Critical couplings of the finite-range well −ln(r)/r in two dimensions, from Birman–Schwinger traces

In the continuum in two dimensions, H = −∇² − g v(r) (ħ = 1, mass ½), with v(r) = −ln(r)/r for r < 1 and v = 0 beyond. Bound states with |m| = 1 appear at couplings g₁ < g₂ < …. Bound the first two from the sums Tₙ = Σⱼ gⱼ⁻ⁿ, then repeat for |m| = 2 and for |m| = 3.

Bounds are rounded outwards (lower ones down, upper ones up). Percentages come from the printed numbers.

At zero energy the radial function is r f, with f″ + 3f′/r = −g v f and f(0) = 1. It joins 1/r at r = 1 when the Jost function D(g) = f(1) + f′(1)/2 vanishes. In f = Σ(−g)ⁿfₙ, with f₀ = 1, the step from v fₙ to fₙ₊₁ turns r^p into r^(p+2)/((p + 2)(p + 4)). Logarithms follow by differentiating in p. With D = Σ(−g)ⁿdₙ, so that dₙ₊₁ = ∫₀¹ r v fₙ dr/2:

v f₀ = −ln(r)/r
f₁ = 4r/9 − r ln(r)/3
d₁ = 1/2 = 0.5
v f₁ = −4 ln(r)/9 + ln²(r)/3
f₂ = 5r²/64 − 17r² ln(r)/144 + r² ln²(r)/24
d₂ = 1/18 + 1/24 = 7/72 ≈ 0.09722222
v f₂ = −5r ln(r)/64 + 17r ln²(r)/144 − r ln³(r)/24
f₃ = 2293r³/303750 − 11167r³ ln(r)/648000 + 133r³ ln²(r)/10800 − r³ ln³(r)/360
d₃ = 5/1152 + 17/3888 + 1/648 = 319/31104 ≈ 0.01025592
d₄ = 212141/311040000, d₅ ≈ 0.00003124172, d₆ ≈ 1.045898×10⁻⁶

Decimals are shown rounded, and later steps use unrounded values. D is the determinant Π(1 − g/gⱼ) of a positive kernel, so T₁ = d₁, T₂ = d₁T₁ − 2d₂, and so on by Newton's identities:

T₂ = 1/4 − 7/36 = 1/18 ≈ 0.05555556
T₃ = 1/36 − 7/144 + 319/10368 = 103/10368 ≈ 0.009934414
T₄ = 103/20736 − 7/1296 + 319/62208 − 212141/77760000 = 50953/25920000 ≈ 0.001965779
T₅ ≈ 0.0004020067, T₆ ≈ 0.00008322693

Positivity means Tₙ^(−1/n) < g₁ < Tₙ₋₁/Tₙ. By Bonferroni's inequalities, the first zero of D cut off at order n is a lower bound for odd n and an upper one for even n. A validated node count gives 4.79048 < g₁ < 4.79049, and brackets give each printed bound's relative error, from the middle of that interval.

n | Tₙ^(−1/n) | Tₙ₋₁/Tₙ | zero at order n
1 | 2.00 (58%) | none | 2.00 (58%)
2 | 4.24 (11%) | 9.00 (88%) | none
3 | 4.65 (2.9%) | 5.60 (17%) | 3.50 (27%)
4 | 4.749 (0.87%) | 5.06 (5.6%) | none
5 | 4.776 (0.30%) | 4.890 (2.1%) | 4.59 (4.2%)
6 | 4.7858 (0.098%) | 4.831 (0.85%) | 4.826 (0.74%)

Four traces also define a 2×2 Ritz problem, (T₁ − gT₂)(T₃ − gT₄) = (T₂ − gT₃)², or g² − 40.97764g + 178.8264 = 0. Its roots G₁ ≈ 4.96576 and G₂ ≈ 36.012 give g₁ ≤ 4.97, 1.5 times closer than T₃/T₄, and g₂ ≤ 36.1. Taking G₂⁻⁴ ≈ 5.95×10⁻⁷ out of T₄ raises that trace's bound from 4.74915 to g₁ ≥ 4.74951, which removes 0.87% of its error. Taking G₁⁻³ ≈ 0.0081666 out of T₃ gives g₂ ≥ 8.2, which is 28% below the node count's g₂ ≈ 11.330.

For |m| = 2, the divisor is (p + 2)(p + 6) and D = f(1) + f′(1)/4:
v f₀ = −ln(r)/r
f₁ = 6r/25 − r ln(r)/5
d₁ = 1/4 = 0.25
v f₁ = −6 ln(r)/25 + ln²(r)/5
f₂ = 137r²/5400 − 19r² ln(r)/450 + r² ln²(r)/60
d₂ = 3/200 + 1/80 = 11/400 = 0.0275
v f₂ = −137r ln(r)/5400 + 19r ln²(r)/450 − r ln³(r)/60
f₃ = 92993r³/58344300 − 22093r³ ln(r)/5556600 + 104r³ ln²(r)/33075 − r³ ln³(r)/1260
d₃ = 137/194400 + 19/24300 + 1/3240 = 349/194400 ≈ 0.001795267
d₄ ≈ 0.00007904093
T₂ = 1/16 − 11/200 = 3/400 = 0.0075
T₃ = 3/1600 − 11/1600 + 349/64800 = 1/2592 ≈ 0.0003858025
T₄ = 1/10368 − 33/160000 + 349/777600 − 2361133/7468070400 = 17559/768320000 ≈ 0.00002285376
Then g² − 124.9985g + 1781.970 = 0, so 14.46 ≤ g₁ ≤ 16.5 and, from T₃, 18.4 ≤ g₂ ≤ 108.6.

For |m| = 3, the divisor is (p + 2)(p + 8) and D = f(1) + f′(1)/6:
v f₀ = −ln(r)/r
f₁ = 8r/49 − r ln(r)/7
d₁ = 1/6 ≈ 0.1666667
v f₁ = −8 ln(r)/49 + ln²(r)/7
f₂ = 307r²/25088 − 67r² ln(r)/3136 + r² ln²(r)/112
d₂ = 1/147 + 1/168 = 5/392 ≈ 0.01275510
v f₂ = −307r ln(r)/25088 + 67r ln²(r)/3136 − r ln³(r)/112
f₃ = 23221r³/41150592 − 26977r³ ln(r)/18289152 + 313r³ ln²(r)/254016 − r³ ln³(r)/3024
d₃ = 307/1354752 + 67/254016 + 1/9072 = 2441/4064256 ≈ 0.0006006019
d₄ ≈ 0.00001966554
T₂ = 1/36 − 5/196 = 1/441 ≈ 0.002267574
T₃ = 1/2646 − 5/2352 + 2441/1354752 = 73/1354752 ≈ 0.00005388440
T₄ = 73/8128512 − 5/172872 + 2441/24385536 − 621503/7900913664 ≈ 1.495753×10⁻⁶
Then g² − 260.3541g + 7863.230 = 0, so 28.5 ≤ g₁ ≤ 34.9 and, from T₄, 33.2 ≤ g₂ ≤ 226.

In these two cases node counts give g₁ ≈ 14.975 and 30.543, and g₂ ≈ 25.471 and 44.952, so g₂/g₁ goes from 2.37 to 1.70 and 1.47. Bargmann's 1/T₁ now falls short of g₁ by 73% and 80%, and T₂^(−1/2) by 23% and 31%. These intervals don't order the second |m| = 1 level and the first |m| = 3 level, which the node count puts at g ≈ 11.330 and 30.543.